The minimal polynomial of the XXZ model on an open chain of three sites

Each site has a spin ½ with Pauli matrices X, Y, Z, and a string is a product of these. Without writing a matrix, find the lowest eigenvalue E₀ of
  (a) H = X₁X₂ + Y₁Y₂ + X₂X₃ + Y₂Y₃ + 3Z₁Z₂ + 3Z₂Z₃
  (b) H = −4X₁X₂ − 4Y₁Y₂ − 4X₂X₃ − 4Y₂Y₃ + Z₁Z₂ + Z₂Z₃

(a) In H², only commuting pairs leave cross terms:
  2(X₁X₂)(Y₁Y₂) = −2Z₁Z₂
  2(X₁X₂)(X₂X₃) = 2X₁X₃
  2(X₁X₂)(3Z₁Z₂) = −6Y₁Y₂
  2(Y₁Y₂)(Y₂Y₃) = 2Y₁Y₃
  2(Y₁Y₂)(3Z₁Z₂) = −6X₁X₂
  2(X₂X₃)(Y₂Y₃) = −2Z₂Z₃
  2(X₂X₃)(3Z₂Z₃) = −6Y₂Y₃
  2(Y₂Y₃)(3Z₂Z₃) = −6X₂X₃
  2(3Z₁Z₂)(3Z₂Z₃) = 18Z₁Z₃
Multiplying on,
  H² = 22 − 2Z₁Z₂ + 2X₁X₃ − 6Y₁Y₂ + 2Y₁Y₃ − 6X₁X₂ − 2Z₂Z₃ − 6Y₂Y₃ − 6X₂X₃ + 18Z₁Z₃
  H³ = −36 + 44X₁X₂ + 44Y₁Y₂ + 44X₂X₃ + 44Y₂Y₃ + 132Z₁Z₂ + 132Z₂Z₃ − 12Z₁Z₃ − 12Y₁Y₃ − 12X₁X₃
  H⁴ = 968 − 232Z₁Z₂ + 88X₁X₃ − 312Y₁Y₂ + 88Y₁Y₃ − 312X₁X₂ − 232Z₂Z₃ − 312Y₂Y₃ − 312X₂X₃ + 792Z₁Z₃

Try H⁴ = a + bH + cH² + dH³. Four of the coefficients require
  X₁X₃: 2c − 12d = 88
  Z₁Z₃: 18c − 12d = 792
  constant: a + 22c − 36d = 968
  X₁X₂: b − 6c + 44d = −312
The only solution is a = 0, b = −48, c = 44, d = 0, and it fits every string. No lower degree works, so the eigenvalues are exactly the roots of x⁴ − 44x² + 48x = x(x − 6)(x² + 6x − 8). The lowest root is −3 − √17 ≈ −7.1231.

Dividing out that root leaves q(x) = x³ + (−3 − √17)x² + (−18 + 6√17)x, with q(E₀) = −408 − 88√17, and the projector on the lowest level is
  q(H)/q(E₀) = (1/4)[1 − (2√17/17)X₁X₂ − (2√17/17)Y₁Y₂ − (2√17/17)X₂X₃ − (2√17/17)Y₂Y₃ + (−1/2 − 3√17/34)Z₁Z₂ + (−1/2 − 3√17/34)Z₂Z₃ + (1/2 − 3√17/34)X₁X₃ + (1/2 − 3√17/34)Y₁Y₃ + (3√17/17)Z₁Z₃].
Its trace is 8·(1/4) = 2, the number of ground states, and each coefficient in the bracket is that string's mean over them. As a check, ⟨H⟩ = −2√17/17 − 2√17/17 − 2√17/17 − 2√17/17 + 3·(−1/2 − 3√17/34) + 3·(−1/2 − 3√17/34) = −3 − √17.

(b) The cross terms are
  2(−4X₁X₂)(−4Y₁Y₂) = −32Z₁Z₂
  2(−4X₁X₂)(−4X₂X₃) = 32X₁X₃
  2(−4X₁X₂)(Z₁Z₂) = 8Y₁Y₂
  2(−4Y₁Y₂)(−4Y₂Y₃) = 32Y₁Y₃
  2(−4Y₁Y₂)(Z₁Z₂) = 8X₁X₂
  2(−4X₂X₃)(−4Y₂Y₃) = −32Z₂Z₃
  2(−4X₂X₃)(Z₂Z₃) = 8Y₂Y₃
  2(−4Y₂Y₃)(Z₂Z₃) = 8X₂X₃
  2(Z₁Z₂)(Z₂Z₃) = 2Z₁Z₃
Multiplying on,
  H² = 66 − 32Z₁Z₂ + 32X₁X₃ + 8Y₁Y₂ + 32Y₁Y₃ + 8X₁X₂ − 32Z₂Z₃ + 8Y₂Y₃ + 8X₂X₃ + 2Z₁Z₃
  H³ = −192 − 528X₁X₂ − 528Y₁Y₂ − 528X₂X₃ − 528Y₂Y₃ + 132Z₁Z₂ + 132Z₂Z₃ − 64Z₁Z₃ − 64Y₁Y₃ − 64X₁X₃
  H⁴ = 8712 − 4480Z₁Z₂ + 4224X₁X₃ + 2080Y₁Y₂ + 4224Y₁Y₃ + 2080X₁X₂ − 4480Z₂Z₃ + 2080Y₂Y₃ + 2080X₂X₃ + 264Z₁Z₃

Try H⁴ = a + bH + cH² + dH³. Four of the coefficients require
  X₁X₃: 32c − 64d = 4224
  Z₁Z₃: 2c − 64d = 264
  constant: a + 66c − 192d = 8712
  X₁X₂: −4b + 8c − 528d = 2080
The only solution is a = 0, b = −256, c = 132, d = 0, which fits every string and gives x⁴ − 132x² + 256x = x(x − 2)(x² + 2x − 128). The lowest root is −1 − √129 ≈ −12.3578.

Now q(x) = x³ + (−1 − √129)x² + (−2 + 2√129)x, with q(E₀) = −1032 − 264√129, and
  q(H)/q(E₀) = (1/4)[1 + (8√129/129)X₁X₂ + (8√129/129)Y₁Y₂ + (8√129/129)X₂X₃ + (8√129/129)Y₂Y₃ + (−1/2 − √129/258)Z₁Z₂ + (−1/2 − √129/258)Z₂Z₃ + (1/2 − √129/258)X₁X₃ + (1/2 − √129/258)Y₁Y₃ + (√129/129)Z₁Z₃].
Its trace is 8·(1/4) = 2. As a check, ⟨H⟩ = −4·(8√129/129) − 4·(8√129/129) − 4·(8√129/129) − 4·(8√129/129) − 1/2 − √129/258 − 1/2 − √129/258 = −1 − √129.